Ground-state conditions on ⟨Z⟩ for the spin-1/2 XY model in a field on the columnar dimer cubic lattice, J = (0.2, 1, 0.3), h = 0.6

Spins 1/2 with Pauli matrices X, Y, Z sit on the infinite columnar dimer cubic lattice. Its 3D cell has two sites (A1, A2), and A2(−1,0,0) is A2 shifted by (−1,0,0) cells. Each cell's six bonds form three symmetry classes:
class 1, J₁ = 0.2: A1–A2 (making dimers)
class 2, J₂ = 1: A1–A2(−1,0,0) (making dimers)
class 3, J₃ = 0.3: A1–A1(0,1,0), A1–A1(0,0,1), A2–A2(0,1,0), A2–A2(0,0,1) (making sheets)
H = Σ J (XᵢXⱼ + YᵢYⱼ) − h Σ Zᵢ counts each bond once, with h = 0.6. Bound m, the mean of ⟨Z⟩ over the sites, from both sides, for every periodic state that has the least energy per site, e.

Bounds and ranges are rounded outwards (lower ends down, upper ends up), and a tiny safety margin can shift even round values. Widths and percentages come from the printed numbers.

Let t₁, t₂, t₃ be the means of ⟨XX + YY⟩ over each class and m that of ⟨Z⟩ over the sites. Then e = 0.1 t₁ + 0.5 t₂ + 0.6 t₃ − 0.6 m. Averaged over spin rotations about z, a bond has ⟨XX⟩ = ⟨YY⟩ = t/2. A ground state is stationary, ⟨[H, O]⟩ = 0 for any local O. It is also stable, ⟨P†[H, P]⟩ ≥ 0, as no local operator P can lower its energy (Bratteli–Kishimoto–Robinson). Both conditions are linear in the state, so they survive averaging over symmetries.

Call A1 site 0 and its neighbours A2, A2(−1,0,0), A1(0,1,0), A1(0,−1,0), A1(0,0,1), A1(0,0,−1) sites 1 to 6. Then
  [H, X₀]/2i = −0.6 Y₀ − 0.2 Z₀Y₁ − Z₀Y₂ − 0.3 Z₀Y₃ − 0.3 Z₀Y₄ − 0.3 Z₀Y₅ − 0.3 Z₀Y₆
  [H, Y₀]/2i = 0.6 X₀ + 0.2 Z₀X₁ + Z₀X₂ + 0.3 Z₀X₃ + 0.3 Z₀X₄ + 0.3 Z₀X₅ + 0.3 Z₀X₆
For P = aX₀ + ibY₀, stability reads a²(0.6 m − 0.1 t₁ − 0.5 t₂ − 0.6 t₃) + 2ab(−0.6) + b²(0.6 m − 0.1 t₁ − 0.5 t₂ − 0.6 t₃) ≥ 0 for all real a and b. In particular a = ±b gives 1.2 m − 0.2 t₁ − t₂ − 1.2 t₃ − 1.2 ≥ 0 and 1.2 m − 0.2 t₁ − t₂ − 1.2 t₃ + 1.2 ≥ 0.

Any state bounds e from above. These repeat a unit along the given cell vectors, perhaps with commuting or disjoint gates on top, so that interval arithmetic can evaluate them on the infinite lattice.
optimized unit | repeated by | e ≤
four unentangled spins | (1,0,0) (0,1,1) (0,1,−1) | −1.275 + 10⁻⁶
four spins with 12 commuting gates exp(−iθSᶻSᶻ), one a bond, in local axes | (1,0,0) (0,1,1) (0,1,−1) | −1.3695
one 16-site cluster | (1,0,2) (1,0,−2) (0,2,0) | −1.3686
one 16-site cluster joined by four 4-site gates | (1,0,2) (1,0,−2) (0,2,0) | −1.3770

The matrix ⟨P†Q⟩ over any list of operators is positive semidefinite in every state. A ground state averaged over symmetries keeps its energy, so entries can be equated under translations and 16 point operations, and many vanish or coincide by spin symmetries and time reversal. Optimizing over the remaining entries, or moments, is a semidefinite program, whose dual certificate is verified in interval arithmetic. The list is centred on A1, with 1 included, and reach is the sum of an operator's sites' distances from the centre, in bonds. This positivity uses X, Y, Z to reach 2 (75); H's own bond strings to reach 1 (12); other Pauli strings on bonds to reach 1 (42); products of spins two steps apart to reach 2 (297). Stability uses X, Y, Z to reach 2 (75); bond strings to reach 1 (54). The equations come from those short products O of two listed operators whose commutator needs no new moment. Each row minimizes and maximizes m, and also e where no trial energy is assumed.
row | constraints | moments | equations | m | width, of the possible 2 | e | seconds for m
1 | positivity, and e at most the unentangled state's | 851 | 0 | −0.118 to 0.516 | 32% | ≥ −1.4233 | 4
2 | positivity, and e at most the best trial state's | 851 | 0 | 0.015 to 0.367 | 18% | ≥ −1.4233 | 4
3 | positivity and stationarity, with no trial state | 851 | 12 | −1.000 to 1.000 | 100% | −1.4231 to 1.4231 | 2
4 | row 3, and stability for P on one site | 851 | 12 | −0.543 to 1.000 | 77% | −1.4231 to −0.5999 | 3
5 | row 3, and stability for sums of one-site operators | 950 | 16 | −0.260 to 0.701 | 48% | −1.4231 to −0.5999 | 4
6 | row 5, with bond strings in those sums | 1372 | 67 | −0.064 to 0.533 | 30% | −1.4229 to −0.6837 | 6
7 | row 6 without stationarity | 1372 | 0 | −0.067 to 0.535 | 30% | −1.4231 to −0.6813 | 5
8 | row 6, and e at most the best trial state's | 1372 | 67 | 0.063 to 0.308 | 12% | ≥ −1.4229 | 5
9 | row 8 with longer lists | 3541 | 160 | 0.088 to 0.291 | 10% | ≥ −1.4116 | 42

Row 9 takes X, Y, Z to reach 3 (189); H's own bond strings to reach 3 (72) for positivity and X, Y, Z to reach 3 (189) for stability. The trial energy alone (row 2) leaves a window of 0.352, stability and stationarity alone (row 6) leave 0.597, and together (row 8) they leave 0.245. With no wavefunction at all, the conditions prove e ≤ −0.6837, which is weaker than even the unentangled state.

The rows' certificates aren't printed. Row 9 gives the best lower bound on e, and a trial state the best upper one. So −1.4116 ≤ e ≤ −1.3770, which is 0.1020 to 0.1366 below the unentangled state's −1.275. Diagonalizing 14 sites with periods (1,0,2) (1,−1,−1) (0,2,−1) gives an uncertified −1.1801, which the upper bound rules out for the infinite lattice.
The result is 0.088 ≤ m ≤ 0.291, from row 9. The unentangled state has 0.250, and the best trial state has 0.201. Row 8 also bounds other symmetry-averaged means:
mean | proved range
t₁ | −1.106 to −0.300
t₂ | −1.544 to −1.063
t₃ | −1.043 to −0.760
XX on A1–A2(0,1,0) (2 steps apart) | 0.120 to 0.504
XX on A1–A1(0,1,1) (2 steps apart) | 0.254 to 0.510
XX on A1–A2(0,1,1) (3 steps apart) | −0.583 to −0.005

At other fields, row 6 needs no trial state to give:
h | m | e | width of e's range, relative to its lower end
0.2 | −0.160 to 0.324 | −1.3742 to −0.4667 | 66%
0.4 | −0.106 to 0.427 | −1.3924 to −0.5388 | 61%
0.8 | −0.031 to 0.640 | −1.4667 to −0.8655 | 41%
1 | 0.013 to 0.743 | −1.5249 to −1.0059 | 34%
1.4 | 0.324 to 0.894 | −1.6880 to −1.3999 | 17%